How strongly is ⁴⁰Ca–⁴⁰Ar bound?

Let ρ = r/(5.1 Å) > 0 be the scaled separation in ⁴⁰Ca–⁴⁰Ar, and u = 1/ρ. At rotational quantum number J, in cm⁻¹,

H = −B d²/dρ² + BJ(J + 1)u² + V, B = 0.03244, V = −70.2u⁶ − 136u⁸ + 154.4u¹⁰.

B belongs to the reduced mass 19.98 daltons. V was fitted to counterpoise-corrected CCSD(T) energies in a diffuse triple-zeta basis from 4.6 to 11.3 Å (rms error 3% of the depth), so its coefficients are not the true long-range constants. The rounded numbers define H, whose continuum starts at 0.

Bound the lowest energy E at J = 0, and find the highest J at which H has a negative eigenvalue. All claims are about this model, not about experiment.

Bounds, including the tabulated min U and any figure marked "at least" or "at most", are rounded outwards (lower ones down, upper ones up). The percentages below come from the printed numbers.

V is lowest at u = 0.9911 (r = 5.146 Å), so E ≥ −51.951. The harmonic quantum there is 15.20. For any W(u), H = B(−d/dρ + W)(d/dρ + W) + U at J = 0, with U = V − 0.03244(W² + u² dW/du), so E ≥ min U. The wall 154.4u¹⁰ keeps U bounded below only if W has degree at most 5, with a top coefficient of at most 69.0 in size. With a constant and one power, the bounds and their slack (the distance to the best upper bound below, −44.665014) are:

W | min U | slack/zero-point energy (7.29)
39 − 40u | −50.7 | 83%
39 − 40u² | −49.5 | 66%
38 − 40u³ | −48.3 | 50%
38 − 42u⁴ | −47.0 | 32%
37.5 − 42u⁵ | −45.8 | 16%

The best of these has U ≈ −45.619 + 102.186u⁵ − 63.388u⁶ − 136.000u⁸ + 97.176u¹⁰, with minima −45.62 at u = 0 and −45.73 at u = 0.99. Each row below adds the power for which the search found the highest bound (the time is for its last solution alone):

added | W | min U | slack | time
u³ | 33.4068 + 27.7431u³ − 66.6323u⁵ | −44.6685 | 0.048% | 300 ms
u² | 35.3102 − 9.8712u² + 37.8067u³ − 68.7288u⁵ | −44.6672 | 0.030% | 300 ms
u⁴ | 37.1061 − 21.3111u² + 53.88322u³ − 6.79513u⁴ − 68.36637u⁵ | −44.6662 | 0.016% | 100 ms
u | −36.7406 + 394.67494u − 854.40973u² + 923.1459u³ − 455.4639u⁴ + 23.3096u⁵ | −44.665087 | 0.0010% | 200 ms

From above, ρ^233 exp(−226.4ρ) has ⟨uⁿ⟩ = 452.8ⁿ(466 − n)!/466!. Its kinetic energy is 3.5759 and ⟨V⟩ = −61.0232 − 114.7992 + 127.6670, so E ≤ −44.579. With the same exponential, Ritz's method gives −44.6632 with ρ^232 to ρ^235, −44.665011 with ρ^230 to ρ^239 and −44.665014 with ρ^223 to ρ^252. The dissociation energy of ⁴⁰Ca–⁴⁰Ar thus lies in [44.665014, 44.665087] cm⁻¹, at least 85.9% of the well's depth. The harmonic level, min V plus half the quantum or −44.351, is too high by at least 0.31.

Rotation unbinds the pair once 0.03244J(J + 1) + U/u² ≥ 0 everywhere. With W = 0, V/u² ≥ −54.739, which rules out J ≥ 41. With W = 38.5u − 49.5u⁵,

U/u² ≈ −49.3331 + 61.4740u⁴ − 136.0000u⁶ + 74.9139u⁸ ≥ −49.5402,

and 0.03244·39·40 = 50.6064 rules out J ≥ 39. At J = 38, 60 powers of ρ give an energy of at most −0.778. So the last bound rotational level of ⁴⁰Ca–⁴⁰Ar has J = 38.

Gaps and ratios use the printed bounds unless stated. Intermediate decimals and uncertified values are each rounded from full precision, but the harmonic level uses the printed min V and quantum. The final lower bound is that of the W with 6 adjustable terms.